Which operators carry a lower bound: 8 electrons in 6 orbitals of diaziridine with its N3–H7 bond stretched to 2.20 Å

Diaziridine (CH₄N₂, SMILES C1NN1, with its heavy atoms numbered from the left), with its N3–H7 bond stretched from 1.02 to 2.20 Å. Bond lengths in Å: C–N3 1.43. We keep 8 electrons in 6 atom-centred combinations of RHF/cc-pVDZ orbitals, and freeze the other 16. They are 1 = sp(C→N3), 2 = sp(N3→C), 3 = sp(N3), 4 = sp(N2), 5 = p(N3→H7), 6 = s(H7).

Let a_p and b_p remove an up and a down electron from orbital p, and E_pq = a_p†a_q + b_p†b_q. Then H = Σ h_pq E_pq + ½ Σ (pq|rs) (E_pq E_rs − δ_qr E_ps) is defined by these rounded integrals, with h_pq = h_qp and (pq|rs) = (qp|rs) = (rs|pq). Any others are set to zero. That can drop small repulsion integrals, apart from their mean field, which we add to h. With that and the rounding, this H is only a model of the active space. Energies are in millihartree.
h11 = −2783, h22 = −3896, h33 = −3807, h44 = −2967, h55 = −3603, h66 = −2018, h12 = −433, h13 = −114, h14 = 34, h15 = 15, h16 = 1, h23 = −186, h24 = 28, h25 = −21, h26 = 6, h34 = 27, h35 = −68, h36 = −32, h45 = −59, h46 = −9, h56 = 12
(11|11) = 762, (11|22) = 500, (11|33) = 346, (11|44) = 303, (11|55) = 386, (11|66) = 191, (22|22) = 915, (22|33) = 650, (22|44) = 306, (22|55) = 684, (22|66) = 239, (33|33) = 780, (33|44) = 270, (33|55) = 643, (33|66) = 241, (44|44) = 772, (44|55) = 302, (44|66) = 185, (55|55) = 697, (55|66) = 268, (66|66) = 605
(12|12) = 15, (13|13) = 10, (14|14) = 2, (15|15) = 3, (23|23) = 64, (25|25) = 59, (35|35) = 100, (45|45) = 2, (56|56) = 6
(11|12) = 22, (11|13) = −43, (11|14) = −15, (11|15) = −12, (11|16) = −9, (11|23) = 39, (11|24) = −5, (11|25) = −6, (11|26) = 2, (11|35) = −15, (11|36) = 2, (11|45) = 3, (11|46) = 5, (11|56) = −6, (22|12) = 14, (22|13) = 7, (22|14) = −10, (22|16) = −4, (22|23) = 65, (22|24) = −10, (22|34) = −2, (22|35) = −5, (22|45) = −4, (22|46) = 4, (22|56) = −26, (33|12) = −15, (33|13) = 38, (33|14) = −5, (33|15) = 8, (33|16) = −3, (33|23) = −24, (33|25) = −23, (33|35) = −11, (33|45) = −7, (33|46) = 3, (33|56) = −24, (44|13) = −8, (44|14) = 6, (44|23) = −6, (44|24) = 3, (44|34) = −3, (44|36) = 2, (44|45) = −6, (44|56) = −3, (55|12) = −5, (55|13) = 16, (55|14) = −6, (55|15) = 6, (55|16) = −2, (55|23) = 17, (55|24) = −6, (55|25) = 5, (55|34) = −5, (55|35) = 26, (55|45) = −6, (55|46) = 4, (55|56) = −22, (66|12) = 2, (66|13) = 5, (66|15) = 6, (66|16) = 3, (66|23) = −2, (66|25) = 11, (66|34) = −2, (66|35) = 34, (66|36) = −4, (66|45) = −2, (66|56) = −10
(12|13) = −2, (12|15) = −2, (12|23) = 11, (12|35) = −3, (12|56) = 2, (13|23) = −10, (13|25) = −2, (13|35) = 4, (14|25) = 2, (15|23) = −3, (15|35) = 6, (16|25) = 3, (16|35) = 2, (23|34) = 3, (23|35) = −13, (25|26) = −3, (25|35) = 35, (25|36) = −2, (25|45) = −2, (25|56) = 3, (26|35) = −2, (34|35) = −3, (35|36) = −6, (35|45) = −5, (35|56) = 4

E₀ is the lowest energy of this finite-basis H for 8 electrons with total spin 0. ⟨H⟩ is linear in the moments γ_pq = ⟨E_pq⟩ and Γ(pq|rs) = ⟨E_pq E_rs⟩ − δ_qr γ_ps, the spin-free one- and two-electron reduced density matrices (RDMs). As H is real, we can take the state to be real, with γ_pq = γ_qp and Γ(pq|rs) = Γ(rs|pq) = Γ(qp|sr). Minimizing ⟨H⟩ over all values of the moments that meet a chosen set of necessary conditions is a semidefinite program, and gives a lower bound (the variational 2-RDM method, or bootstrap).

Our operators are the excitations E_pq, the triplet excitations M_pq = √6 b_p†a_q, the singlet pairs S_pq = b_q a_p + b_p a_q, the triplet pairs T_pq = √6 a_q a_p, the hole pairs S† and T†, and c_p = √2 a_p and c†. The square roots only clear fractions. Averaging a state over all directions of its spin leaves γ and Γ unchanged, so we always do so, for trial states too. Then γ and Γ determine the averages of our operators' products. Normal ordering gives
⟨M_pq†M_rs⟩ = 3δ_pr γ_qs − Γ(qp|rs) − 2Γ(qs|rp)
⟨S_pq†S_rs⟩ = Γ(pr|qs) + Γ(ps|qr)
⟨T_pq†T_rs⟩ = Γ(pr|qs) − Γ(ps|qr)
For holes, add 2δ_pq w_rs + 2δ_rs w_pq − δ_ps w_rq − δ_rq w_ps to each Γ(pq|rs), where w = δ − γ.

The N-representability conditions that we impose are:
- Sum rules, two for the number of electrons and one for the total spin: Σ γ_pp = 8, Σ_r Γ(pq|rr) = 7γ_pq and Σ_r Γ(pr|rq) = −2γ_pq.
- Box bounds: 0 ≤ γ_pp ≤ 2, 0 ≤ Γ(pp|qq) ≤ 4, and any other γ is within ±1 and Γ within ±2.
- ⟨A†A⟩ ≥ 0 for each single operator A above.
- The square O†O has ⟨O†O⟩ ≥ 0 for every real combination O of the operators in a chosen basis, so that their moment matrix ⟨A†B⟩ is positive semidefinite. It has a block for each type of operator, and the constant 1 counts as type E. Complete blocks give the P (S, T), Q (S†, T†) and G (E, M) conditions.

This H is small enough to diagonalize, so we do that first. To make a trial state, we take the main kets of the exact lowest state, and optimize and round their amplitudes. This trial state, which we don't normalize, gives an upper bound. In its kets, pq creates the singlet pair a_p†b_q† + a_q†b_p†, and pp creates a_p†b_p†.
ψ = 100|12 33 44 56⟩ + 95|22 33 44 56⟩ + 67|11 33 44 56⟩ + 45|22 33 44 66⟩ + 37|12 33 44 66⟩ + 35|12 33 44 55⟩ + 32|22 33 44 55⟩ + 27|11 33 44 55⟩ + 20|11 33 44 66⟩ − 19|12 33 46 55⟩ − 16|22 33 46 55⟩ − 15|11 33 46 55⟩ + 10|12 33 45 66⟩ − 10|16 22 33 44⟩ + 10|22 33 45 66⟩ − 8|12 36 44 55⟩ − 8|22 36 44 55⟩ + 7|11 26 33 44⟩ + 7|11 33 45 66⟩ − 6|11 36 44 55⟩ + 6|16 25 33 44⟩ − 6|22 44 55 66⟩ − 5|12 44 55 66⟩ − 4|11 22 44 56⟩ − 3|11 44 55 66⟩ − 3|13 22 44 56⟩ − 2|11 23 44 56⟩ + 2|11 26 33 45⟩ − 2|12 35 44 66⟩ − 2|16 22 33 45⟩ + 2|16 22 44 55⟩ − 2|22 35 44 66⟩ + 2|26 33 44 55⟩ − |11 23 44 66⟩ − |11 35 44 66⟩ + |12 33 55 66⟩
Its energy is U ≈ −16009.853, and its correlation energy, counted from the determinant of its most occupied natural orbitals, is 109. The orbitals hold 0.86, 1.15, 1.99, 1.96, 1.02 and 1.02 electrons. By the gap we mean U minus the lower bound, and by a gain or loss a rise or fall of the lower bound. We also use E₀ to judge our progress and decide when to stop.

We start with all 157 operators in the basis. The bound is then −16013.43, and the gap is 3.58. Adding the T1 and T2 conditions as well, ⟨O†O + OO†⟩ ≥ 0 for every cubic O, would leave 0.996. The question is which of our operators the bound needs, if we let the gap grow to a limit of about 14.6. Choices are made before rounding, and ties or very near ties are broken arbitrarily. Gains, losses and computed bounds follow from the rounded gaps, so a very small gain or loss shows as zero. Moments, matrix entries, weights and other diagnostics are each rounded from unrounded values, so they can disagree in the last digits, or show as zero when small. Numbers are computed in floating point unless they are called proved. Proved bounds are rounded outwards, and the windows between them come from the printed numbers, as do percentages. By the minimizer we mean the optimal moments, taken near their analytic centre if they aren't unique.

Leaving aside the smallest blocks:
block | operators | gap without it | gap with no other block
E | 37 | 67.2 | 79.1
M | 36 | 5.01 | 207.4
S | 21 | 4.25 | 2266
S† | 21 | 15.30 | 1453
T | 15 | 3.58 | 4460
T† | 15 | 3.86 | 4221

The dual solution is a certificate: it writes ⟨H⟩ as the bound plus nonnegative terms, such as weighted squares. A term's slack is its value in ψ, so the slacks add up to the gap and show where the bound, or ψ, falls short. In a tight certificate, an operator's square can therefore have a large weight only if the operator nearly annihilates ψ. A certificate's split into squares isn't unique, so squares that we quote in different places can come from different splits.

These are some of the certificate's main squares:
weight | operator | slack
299 | E11 + 0.51 E21 − 0.33 E12 − 1.23 + … | 0.34
200 | E22 − 0.56 E66 − 0.45 E21 + 0.41 + … | 0.41
137 | M22 − 0.47 M21 + 0.46 M44 + 0.45 M11 + … | 0.44
69 | S66† − 0.45 S46† + 0.33 S56† + 0.14 S55† + … | 0.03
63 | E66 − 0.66 E45 − 0.47 E55 − 1.36 + … | 0.23
39 | M11 + 0.66 M21 − 0.55 M12 + 0.51 M44 + … | 0.13
The operator E11 − 0.9 E12 takes an electron from the antibonding combination of sp(C→N3) and sp(N3→C), φ1 − 0.9φ2 (where φ_p is orbital p), which holds only 0.03 electrons. So its square averages to only 0.072 in ψ, against 1.1 for E11 alone.
The operator E22 − 1.2 E21 takes an electron from the antibonding combination of sp(N3→C) and sp(C→N3), φ2 − 1.2φ1, which holds only 0.03 electrons. So its square averages to only 0.089 in ψ, against 1.7 for E22 alone.
The operator M22 − 1.2 M21 takes an electron from the antibonding combination of sp(N3→C) and sp(C→N3), φ2 − 1.2φ1, which holds only 0.03 electrons. So its square averages to only 0.077 in ψ, against 1.7 for M22 alone.

We first remove the whole of blocks T, c and c†, which leaves a gap of 3.58. We then try removing each operator in turn, and drop E33, E34, M24, M33, M34, M54, S13, S14, S16, S23, S24, S26, S34, S36, S44, S46, S66 and T36†, which add little. That leaves a gap of 3.65. From here we remove one operator at a time. Removing an operator is like adding an infinite ε to its diagonal entry in the moment matrix. As ε grows, the bound falls at the rate Z, the operator's diagonal entry in the certificate's Gram matrix. But Z shrinks as other operators take over, at first over the range r = −Z/(dZ/dε). So Zr is a rough guide to the loss. It is usually too low, and far too low if the others can't take over fully. One extra solve gives Z and r for every operator, from the interior-point solver's Hessian on the central path at a barrier weight of gap/200. The first time, we try every removal by solving again. After that we try the four with the least Zr, five at random, and those that lost least when last tried. We take the one that loses least, and the tables show it with a random sample of the others that we tried.

Next we remove these, with the gap after each: E43 → 3.66; E14 → 3.67; S15 → 3.68; S25 → 3.68; T16† → 3.69; M16 → 3.71; M53 → 3.72; M61 → 3.74; M15 → 3.75; M41 → 3.77; M42 → 3.78; M64 → 3.80; M51 → 3.82; T24† → 3.84; M36 → 3.86; M63 → 3.89; M45 → 3.92; S35 → 3.95.

With 94 operators left, the gap is 3.95. We try 14 removals, and show 7.
operator | Z | r | Zr | loss
E21 | 116 | 0.069 | 8.0 | 10.31
M14 | 0.014 | 2.4 | 0.034 | 0.04
M25 | 0.26 | 0.29 | 0.075 | 0.12
S11 | 9.0 | 0.012 | 0.11 | 0.15
S13† | 45 | 0.0038 | 0.17 | 0.43
T15† | 4.8 | 0.021 | 0.10 | 0.09
T46† | 52 | 0.0012 | 0.062 | 0.06
We remove M14, which moves an electron from sp(N2) to sp(C→N3) and flips its spin.

Next we remove these, with the gap after each: M43 → 4.01; T13† → 4.05; E46 → 4.10.

With 90 operators left, the gap is 4.10. We try 13 removals, and show 5.
operator | Z | r | Zr | loss
E41 | 65 | 0.0019 | 0.12 | 2.14
S33† | 150 | 0.041 | 6.2 | 26.1
T14† | 37 | 0.0018 | 0.067 | 0.08
T23† | 4.5 | 0.0063 | 0.028 | 0.05
T45† | 60 | 0.0013 | 0.078 | 0.18
We remove T23†, which puts a triplet pair into sp(N3→C) and sp(N3).
The new minimizer has Γ(26|35) = 0.010 (−0.001 in ψ; coefficient −4 in ⟨H⟩, counting every term with this moment) and Γ(22|33) = 2.270 (2.282 in ψ). For A = T56†, B = T23†, C = T26† and D = T15†,
⟨A†A⟩ = 6 − 3γ55 − 3γ66 + Γ(55|66) − Γ(56|65) = 0.015
⟨A†B⟩ = Γ(25|36) − Γ(26|35) = −0.0106, ⟨B†B⟩ = 6 − 3γ22 − 3γ33 + Γ(22|33) − Γ(23|32) = 0.015
⟨A†C⟩ = −3γ25 + Γ(25|66) − Γ(26|65) = −0.128, ⟨B†C⟩ = −3γ36 + Γ(22|36) − Γ(23|62) = 0.014, ⟨C†C⟩ = 6 − 3γ22 − 3γ66 + Γ(22|66) − Γ(26|62) = 1.21
⟨A†D⟩ = 3γ16 + Γ(15|56) − Γ(16|55) = −0.074, ⟨B†D⟩ = Γ(12|53) − Γ(13|52) = 0.104, ⟨C†D⟩ = Γ(12|56) − Γ(16|52) = 1.01, ⟨D†D⟩ = 6 − 3γ11 − 3γ55 + Γ(11|55) − Γ(15|51) = 1.63
So O = A + 0.8B + 0.2C − 0.1D has ⟨O†O⟩ = −0.017, against 0.0054 in ψ.

With 89 operators left, the gap is 4.15. We try 12 removals, and show 6.
operator | Z | r | Zr | loss
E54 | 2.3 | 0.028 | 0.064 | 0.09
E62 | 2.8 | 0.036 | 0.10 | 0.40
M13 | 2.3 | 0.075 | 0.17 | 0.31
M31 | 14 | 0.0066 | 0.092 | 0.22
S23† | 63 | 0.0034 | 0.21 | 0.55
T34† | 18 | 0.0026 | 0.047 | 0.05
We remove T34†, which puts a triplet pair into sp(N3) and sp(N2).
The new minimizer has Γ(35|46) = 0.010 (0.000 in ψ; coefficient 0 in ⟨H⟩). For A = T34†, B = T56† and C = T26†,
⟨A†A⟩ = 6 − 3γ33 − 3γ44 + Γ(33|44) − Γ(34|43) = 0.0008
⟨A†B⟩ = Γ(35|46) − Γ(36|45) = 0.0051, ⟨B†B⟩ = 6 − 3γ55 − 3γ66 + Γ(55|66) − Γ(56|65) = 0.0148
⟨A†C⟩ = Γ(23|64) − Γ(24|63) = −0.005, ⟨B†C⟩ = −3γ25 + Γ(25|66) − Γ(26|65) = −0.127, ⟨C†C⟩ = 6 − 3γ22 − 3γ66 + Γ(22|66) − Γ(26|62) = 1.21
So O = A − 0.9B − 0.1C has ⟨O†O⟩ = −0.0062, against 0.0038 in ψ.

Next we remove these, with the gap after each: T14† → 4.29; T45† → 4.38; T46† → 4.44; M35 → 4.51; T26† → 4.56; T56† → 4.64; T12† → 4.67; M26 → 4.76; T15† → 4.85; T25† → 4.86; T35† → 4.86; S45 → 4.97.

With 76 operators left, the gap is 4.97. We try 9 removals, and show 7.
operator | Z | r | Zr | loss
E44 | 125 | 0.0028 | 0.35 | 1.32
M55 | 6.1 | 0.019 | 0.12 | 0.16
M66 | 3.8 | 0.023 | 0.087 | 0.14
S33 | 0.050 | 2.0 | 0.10 | 0.14
S56 | 0.12 | 0.77 | 0.092 | 0.20
S25† | 38 | 0.027 | 1.0 | 1.42
S46† | 109 | 0.011 | 1.2 | 4.07
We remove M66, which flips the spin in s(H7).
The new minimizer has Γ(45|56) = 0.238 (0.230 in ψ; coefficient 0 in ⟨H⟩) and Γ(55|55) = 0.193 (0.183 in ψ). For A = M46, B = M55, C = M44 and D = M66,
⟨A†A⟩ = 3γ66 − 2Γ(44|66) − Γ(46|64) = 0.0302
⟨A†B⟩ = −2Γ(45|56) − Γ(46|55) = −0.2674, ⟨B†B⟩ = 3γ55 − 3Γ(55|55) = 2.492
⟨A†C⟩ = 3γ46 − 3Γ(44|46) = −0.0052, ⟨B†C⟩ = −Γ(44|55) − 2Γ(45|54) = −0.030, ⟨C†C⟩ = 3γ44 − 3Γ(44|44) = 0.128
⟨A†D⟩ = −3Γ(46|66) = 0.2596, ⟨B†D⟩ = −Γ(55|66) − 2Γ(56|65) = −2.462, ⟨C†D⟩ = −Γ(44|66) − 2Γ(46|64) = −0.098, ⟨D†D⟩ = 3γ66 − 3Γ(66|66) = 2.603
So O = A + 0.36B + 0.3C + 0.25D has ⟨O†O⟩ = −0.0028, against 0.0040 in ψ.

With 75 operators left, the gap is 5.11. We try 8 removals.
operator | Z | r | Zr | loss
E13 | 10 | 0.045 | 0.45 | 0.59
E24 | 0.21 | 0.46 | 0.10 | 0.14
M46 | 15 | 0.0048 | 0.072 | 0.16
M55 | 1.1 | 0.10 | 0.11 | 0.37
M65 | 0.73 | 0.082 | 0.060 | 0.09
S33 | 0.050 | 2.0 | 0.10 | 0.13
S56 | 0.11 | 0.77 | 0.085 | 0.17
S35† | 158 | 0.012 | 1.9 | 6.13
We remove M65, which moves an electron from p(N3→H7) to s(H7) and flips its spin.
The new minimizer has Γ(12|12) = 0.382 (0.389 in ψ; coefficient 15 in ⟨H⟩) and Γ(11|22) = 0.598 (0.588 in ψ). For A = M22, B = M12, C = M21 and D = M65,
⟨A†A⟩ = 3γ22 − 3Γ(22|22) = 1.7546
⟨A†B⟩ = −3Γ(12|22) = −1.6963, ⟨B†B⟩ = 3γ22 − 2Γ(11|22) − Γ(12|21) = 1.660
⟨A†C⟩ = 3γ12 − 3Γ(12|22) = 1.1866, ⟨B†C⟩ = −3Γ(12|12) = −1.1471, ⟨C†C⟩ = 3γ11 − 2Γ(11|22) − Γ(12|21) = 0.821
⟨A†D⟩ = −Γ(22|56) − 2Γ(25|62) = −0.019, ⟨B†D⟩ = −Γ(12|56) − 2Γ(16|52) = −0.073, ⟨C†D⟩ = −Γ(12|65) − 2Γ(15|62) = 0.058, ⟨D†D⟩ = 3γ55 − 2Γ(55|66) − Γ(56|65) = 0.45
So O = A + 0.6B − 0.6C + 0.2D has ⟨O†O⟩ = −0.0068, against 0.016 in ψ.

Next we remove M46, which leaves a gap of 5.32.

With 73 operators left, the gap is 5.32. We try 10 removals, and show 8.
operator | Z | r | Zr | loss
E11 | 289 | 0.0078 | 2.3 | 4.06
E56 | 8.4 | 0.13 | 1.1 | 5.01
M31 | 10 | 0.0094 | 0.094 | 0.19
M32 | 10 | 0.014 | 0.14 | 0.31
M62 | 0.35 | 0.48 | 0.17 | 0.34
S22 | 5.0 | 0.023 | 0.12 | 0.17
S33 | 0.048 | 2.0 | 0.10 | 0.12
S56 | 0.10 | 0.76 | 0.076 | 0.14
We remove S33, which takes a singlet pair from sp(N3).

With 72 operators left, the gap is 5.44. We try 9 removals, and show 5.
operator | Z | r | Zr | loss
E35 | 38 | 0.010 | 0.38 | 2.36
M31 | 12 | 0.0092 | 0.11 | 0.19
M55 | 1.4 | 0.17 | 0.24 | 0.72
S22 | 3.4 | 0.025 | 0.085 | 0.12
S45† | 59 | 0.0025 | 0.15 | 19.85
We remove S22, which takes a singlet pair from sp(N3→C).
The new minimizer has Γ(15|15) = −0.019 (0.001 in ψ; coefficient 3 in ⟨H⟩) and Γ(12|12) = 0.382 (0.389 in ψ; coefficient 15 in ⟨H⟩). For A = S12, B = S11, C = S22 and D = S55,
⟨A†A⟩ = Γ(11|22) + Γ(12|21) = 1.1729
⟨A†B⟩ = 2Γ(11|12) = 0.79709, ⟨B†B⟩ = 2Γ(11|11) = 0.5544
⟨A†C⟩ = 2Γ(12|22) = 1.1306, ⟨B†C⟩ = 2Γ(12|12) = 0.7636, ⟨C†C⟩ = 2Γ(22|22) = 1.1164
⟨A†D⟩ = 2Γ(15|25) = 0.0204, ⟨B†D⟩ = 2Γ(15|15) = −0.0386, ⟨C†D⟩ = 2Γ(25|25) = −0.0396, ⟨D†D⟩ = 2Γ(55|55) = 0.389
So O = A − 0.8B − 0.48C − 0.2D has ⟨O†O⟩ = −0.0019, against 0.022 in ψ.

Next we remove S56, which leaves a gap of 5.68.

With 70 operators left, the gap is 5.68. We try 11 removals, and show 6.
operator | Z | r | Zr | loss
E21 | 108 | 0.069 | 7.5 | 11.76
E24 | 0.24 | 0.47 | 0.11 | 0.18
E61 | 5.6 | 0.017 | 0.10 | 0.44
M31 | 12 | 0.0090 | 0.11 | 0.18
S12 | 5.1 | 0.026 | 0.13 | 0.07
S36† | 49 | 0.0078 | 0.38 | 2.63
We remove S12, which takes a singlet pair from sp(C→N3) and sp(N3→C).
The new minimizer has Γ(15|15) = −0.033 (0.001 in ψ; coefficient 3 in ⟨H⟩), Γ(15|25) = 0.022 (0.001 in ψ; coefficient 0 in ⟨H⟩), Γ(11|11) = 0.2760, Γ(11|12) = 0.3989, Γ(11|22) = 0.598, Γ(12|21) = 0.576 and Γ(55|55) = 0.19. For O = S11 − 0.7 S12 + 0.2 S55,
⟨O†O⟩ = 2Γ(11|11) + 0.49[Γ(11|22) + Γ(12|21)] + 0.08Γ(55|55) − 2.8Γ(11|12) + 0.8Γ(15|15) − 0.56Γ(15|25) = 0.5520 + 0.5753 + 0.0152 − 1.1169 − 0.0264 − 0.0123 = −0.0131, against 0.024 in ψ.

Next we remove these, with the gap after each: S11 → 5.75; S55 → 5.75; M32 → 5.89; M44 → 5.95; M62 → 6.10.

With 64 operators left, the gap is 6.10. We try 10 removals, and show 8.
operator | Z | r | Zr | loss
E13 | 10 | 0.052 | 0.52 | 0.75
E56 | 8.9 | 0.17 | 1.5 | 5.47
E61 | 7.6 | 0.014 | 0.11 | 0.32
M12 | 22 | 0.060 | 1.3 | 1.21
M13 | 1.0 | 0.10 | 0.10 | 0.15
M31 | 7.7 | 0.011 | 0.085 | 0.15
M52 | 0.10 | 0.93 | 0.093 | 0.12
S44† | 169 | 0.0020 | 0.34 | 7.54
We remove M52, which moves an electron from sp(N3→C) to p(N3→H7) and flips its spin.

Next we remove M31, which leaves a gap of 6.34.

With 62 operators left, the gap is 6.34. We try 10 removals, and show 6.
operator | Z | r | Zr | loss
E24 | 0.31 | 0.49 | 0.15 | 0.27
E36 | 24 | 0.0045 | 0.11 | 0.60
E61 | 7.3 | 0.013 | 0.095 | 0.36
E62 | 4.9 | 0.034 | 0.17 | 0.43
M13 | 0.84 | 0.11 | 0.092 | 0.13
M56 | 2.1 | 0.052 | 0.11 | 0.15
We remove M13, which moves an electron from sp(N3) to sp(C→N3) and flips its spin.

Next we remove M56, which leaves a gap of 6.60.

With 60 operators left, the gap is 6.60. We try 17 removals, and show 6.
operator | Z | r | Zr | loss
E53 | 0.82 | 0.19 | 0.16 | 0.22
E55 | 25 | 0.010 | 0.25 | 0.58
E63 | 1.3 | 0.36 | 0.47 | 0.78
S14† | 58 | 0.0062 | 0.36 | 3.41
S15† | 37 | 0.049 | 1.8 | 1.64
S56† | 14 | 0.15 | 2.1 | 8.64
We remove E53, which moves an electron from sp(N3) to p(N3→H7).

With 59 operators left, the gap is 6.82. We try 12 removals, and show 5.
operator | Z | r | Zr | loss
E24 | 0.32 | 0.51 | 0.16 | 0.28
E54 | 3.5 | 0.082 | 0.29 | 0.83
E61 | 11 | 0.019 | 0.21 | 1.01
E62 | 8.7 | 0.050 | 0.44 | 1.68
M23 | 0.14 | 1.8 | 0.25 | 0.40
We remove E24, which moves an electron from sp(N2) to sp(N3→C).

With 58 operators left, the gap is 7.10. We try 12 removals, and show 7.
operator | Z | r | Zr | loss
E13 | 7.4 | 0.057 | 0.42 | 0.68
E16 | 10 | 0.036 | 0.36 | 1.38
E61 | 13 | 0.017 | 0.22 | 1.06
M23 | 0.14 | 1.8 | 0.25 | 0.40
S11† | 11 | 0.011 | 0.12 | 4.67
S24† | 64 | 0.0067 | 0.43 | 18.54
S26† | 10 | 0.031 | 0.31 | 0.54
We remove M23, which moves an electron from sp(N3) to sp(N3→C) and flips its spin.

With 57 operators left, the gap is 7.50. We try 10 removals, and show 8.
operator | Z | r | Zr | loss
E61 | 14 | 0.016 | 0.22 | 1.09
E64 | 0.63 | 0.38 | 0.24 | 0.47
M11 | 29 | 0.010 | 0.29 | 0.22
M25 | 0.33 | 0.65 | 0.21 | 0.41
S11† | 11 | 0.012 | 0.13 | 4.60
S26† | 10 | 0.026 | 0.26 | 0.51
S44† | 161 | 0.0022 | 0.35 | 16.00
S66† | 45 | 0.055 | 2.5 | 23.6
We remove M11, which flips the spin in sp(C→N3).
The new minimizer has Γ(12|21) = 0.585 (0.568 in ψ; coefficient 15 in ⟨H⟩) and Γ(11|22) = 0.602 (0.588 in ψ). For A = M11, B = M22 and C = M25,
⟨A†A⟩ = 3γ11 − 3Γ(11|11) = 1.774
⟨A†B⟩ = −Γ(11|22) − 2Γ(12|21) = −1.7719, ⟨B†B⟩ = 3γ22 − 3Γ(22|22) = 1.773
⟨A†C⟩ = −Γ(11|25) − 2Γ(12|51) = 0.130, ⟨B†C⟩ = 3γ25 − 3Γ(22|25) = 0.036, ⟨C†C⟩ = 3γ55 − 2Γ(22|55) − Γ(25|52) = 1.43
So O = A + B − 0.1C has ⟨O†O⟩ = −0.016, against 0.016 in ψ.

Next we remove these, with the gap after each: M25 → 7.95; S26† → 8.40.

With 54 operators left, the gap is 8.40. We try 16 removals, and show 8.
operator | Z | r | Zr | loss
E13 | 10 | 0.063 | 0.63 | 1.32
E36 | 40 | 0.019 | 0.76 | 3.05
E55 | 23 | 0.015 | 0.35 | 0.63
M55 | 0.20 | 1.6 | 0.32 | 0.63
S11† | 8.7 | 0.019 | 0.17 | 4.52
S22† | 34 | 0.014 | 0.48 | 1.60
S34† | 99 | 0.0023 | 0.23 | 28.1
S36† | 25 | 0.0089 | 0.22 | 4.45
We remove E55, which counts the electrons in p(N3→H7). That makes the constant matter more: its loss rises from 1.85 to 18.43.

Next we remove these, with the gap after each: M55 → 9.66; E64 → 10.77; E23 → 12.10; E63 → 13.24; M21 → 14.34.

Every removal that we try now would take the gap past our limit, so we stop. A check of all the removals shows that the cheapest, of M12, would raise it to 14.75. We end with these 48 operators, for which the bound is −16024.19 and the gap is 14.34:
Block E: all but E14, E23, E24, E33, E34, E43, E46, E53, E55, E63 and E64
Block M: M12, M22
Block S†: all but S26†

Losses don't add. Two operators that can stand in for each other lose more together than the sum, and two that need each other lose less. We try a random 40 of the 797 pairs that share an orbital or a block. These are the three that lose most relative to the sum, the two that lose least, and three more at random:
A | B | without A | without B | without both
E15 | E21 | 1.59 | 30.4 | 36.9
E22 | E45 | 14.45 | 16.7 | 33.4
E32 | S22† | 103.5 | 143.9 | 589
E35 | E36 | 73.6 | 28.7 | 209.5
E41 | S14† | 35.9 | 18.0 | 144.2
S12† | S22† | 20.1 | 143.9 | 149.9
S14† | S44† | 18.0 | 34.4 | 65.8
S23† | S46† | 29.6 | 34.8 | 55.8

The sum-of-squares certificate for the conditions that we chose, rounded to rational numbers and verified in exact arithmetic, proves E₀ ≥ −16024.19. These are some of its main squares:
weight | operator | slack
407 | E11 + 0.45 E44 + 0.41 E21 − 2.25 + … | 1.8
215 | E66 + 0.71 E44 − 0.21 E65 − 2.57 + … | 2.1
99 | S23† + 0.5 S13† + 0.49 S22† + 0.47 S12† + … | 0.1
75 | S22† + 0.93 S12† − 0.57 S13† + 0.33 S11† + … | 0.6
60 | E22 + 0.55 E44 − 0.52 E21 − 2.07 + … | 0.5
23 | M12 + 0.94 M22 | 0.5
The operator S22† + 0.9 S12† puts an electron into the bonding combination of sp(N3→C) and sp(C→N3), φ2 + 0.9φ1, which already holds 1.98 electrons. So its square averages to only 0.054 in ψ, against 0.55 for S22† alone.

With the trial state, we have proved −16024.19 ≤ E₀ ≤ −16009.85, a window of 14.34, or 13% of ψ's correlation energy. Our earlier diagonalization gave E₀ ≈ −16010.82, so the lower bound is off by 13.37 and the upper by 0.97.